An atom without the Pauli principle: 50 bosons around a charge 50

In atomic units and in the continuum, 50 bosons of unit mass around a fixed charge 50 have H = Σ (pᵢ²/2 − 50/rᵢ) + Σ 1/rᵢⱼ, with 1225 pairs. Bound the lowest energy E.

Final and intermediate bounds are rounded outwards (lower ones down, upper ones up). Gaps and percentages come from the printed numbers.

1. No repulsion. All 50 can be in 1s, so E ≥ −50·50²/2 = −62500.

2. Pair projections. Let Pᵢ project particle i on e^(−50r), outside which its energy is at least −625/2. Two particles in e^(−50r) have ⟨r₁₂⟩ = 7/160, so by Cauchy–Schwarz 1/rᵢⱼ ≥ (160/7)PᵢPⱼ. With n = Σ Pᵢ,
H ≥ −15625 − 1875n/2 + (80/7)n(n − 1).
Raising n lowers this while n < 2625/64, so the worst n is 42: E ≥ −15625 − 39375 + 19680 = −35320.

3. Onsager's inequality with a fitted potential. The kernel (1 − e^(−μr))/r < 1/r is positive definite, and completing its square about a potential u(r)/r with u(0) = 0 gives Σ 1/rᵢⱼ ≥ Σ u(rᵢ)/rᵢ − ½∫(u′² + u″²/μ²)dr − 25μ. Choose a positive orbital φ with the cusp 50, and read off the Φ = u/r that makes it the ground state of p²/2 − 50/r + Φ. The rows are at and near φ's optimized power.
For φ = y·e^(−25r) with y = 1/(1 + 25r), the level is −312.5 and Φ = 1250y + 625y². Then u′ = 625y² + 1250y³, u″ = −25(1250y³ + 3750y⁴) and dr = −dy/(25y²), so
∫u′² = (625²/3 + 625·625 + 0.8·625²)/25 ≤ 33340, ∫u″² = 25·(0.8·625² + 4·625·625 + 36·625²/7) ≤ 97100000,
and μ = 160 gives E ≥ −50·312.5 − 33340/2 − 97100000/(2·160²) − 4000 ≥ −38200.
For φ = y²·e^(−18r) with y = 1/(1 + 16r), the level is −162 and Φ = 1088y + 768y². Then u′ = 320y² + 1536y³, u″ = −16(640y³ + 4608y⁴) and dr = −dy/(16y²), so
∫u′² = (320²/3 + 320·768 + 0.8·768²)/16 ≤ 46990, ∫u″² = 16·(0.8·320² + 4·320·768 + 36·768²/7) ≤ 65580000,
and μ = 140 gives E ≥ −50·162 − 46990/2 − 65580000/(2·140²) − 3500 ≥ −36770.

4. A trial state. All 50 in e^(−ζr), where ⟨1/r₁₂⟩ = 5ζ/8, have ⟨H⟩ = 25ζ² − 2500ζ + 6125ζ/8. At ζ = 555/16, E ≤ −50·(555/16)²/2 ≤ −30080.

Result: −35320 ≤ E ≤ −30080. Relative to the trial energy's rise above step 1, 32420, the gaps are 16.2% (pair projections) and 20.6% (Onsager, fitted orbital). The best product state has −30990 (uncertified), 4330 above the lower bound and 910 below the upper. For the power 2, the terms in μ come to about 5170, or 77.3% of that bound's gap of 6690.

Second case. 50 bosons of unit mass around a fixed charge 62 have H = Σ (pᵢ²/2 − 62/rᵢ) + Σ 1/rᵢⱼ, with 1225 pairs.

1. No repulsion. All 50 can be in 1s, so E ≥ −50·62²/2 = −96100.

2. Pair projections. Let Pᵢ project particle i on e^(−62r), outside which its energy is at least −961/2. Two particles in e^(−62r) have ⟨r₁₂⟩ = 35/992, so by Cauchy–Schwarz 1/rᵢⱼ ≥ (992/35)PᵢPⱼ. With n = Σ Pᵢ,
H ≥ −24025 − 2883n/2 + (496/35)n(n − 1).
Raising n lowers this while n < 3255/64, so the worst n is 50: E ≥ −24025 − 72075 + 34720 = −61380.

3. Onsager's inequality with a fitted potential. The kernel (1 − e^(−μr))/r < 1/r is positive definite, and completing its square about a potential u(r)/r with u(0) = 0 gives Σ 1/rᵢⱼ ≥ Σ u(rᵢ)/rᵢ − ½∫(u′² + u″²/μ²)dr − 25μ.
For φ = y^0.7·e^(−37.5r) with y = 1/(1 + 35r), the level is −703.125 and Φ = 1776.25y + 728.875y². Then u′ = 1047.375y² + 1457.75y³, u″ = −35(2094.75y³ + 4373.25y⁴) and dr = −dy/(35y²), so
∫u′² = (1047.375²/3 + 1047.375·728.875 + 0.8·728.875²)/35 ≤ 44410, ∫u″² = 35·(0.8·1047.375² + 4·1047.375·728.875 + 36·728.875²/7) ≤ 233300000,
and μ = 200 gives E ≥ −50·703.125 − 44410/2 − 233300000/(2·200²) − 5000 ≥ −65280.
For φ = y^1.3·e^(−30.8r) with y = 1/(1 + 24r), the level is −474.32 and Φ = 1709.76y + 861.12y². Then u′ = 848.64y² + 1722.24y³, u″ = −24(1697.28y³ + 5166.72y⁴) and dr = −dy/(24y²), so
∫u′² = (848.64²/3 + 848.64·861.12 + 0.8·861.12²)/24 ≤ 65170, ∫u″² = 24·(0.8·848.64² + 4·848.64·861.12 + 36·861.12²/7) ≤ 175600000,
and μ = 200 gives E ≥ −50·474.32 − 65170/2 − 175600000/(2·200²) − 5000 ≥ −63500.

4. A trial state. All 50 in e^(−ζr), where ⟨1/r₁₂⟩ = 5ζ/8, have ⟨H⟩ = 25ζ² − 3100ζ + 6125ζ/8. At ζ = 747/16, E ≤ −50·(747/16)²/2 ≤ −54490.

Result: −61380 ≤ E ≤ −54490. Relative to the trial energy's rise above step 1, 41610, the gaps are 16.6% (pair projections) and 21.7% (Onsager, fitted orbital). The best product state has −55370 (uncertified). For the power 1.3, the terms in μ come to about 7200, or 79.9% of that bound's gap of 9010.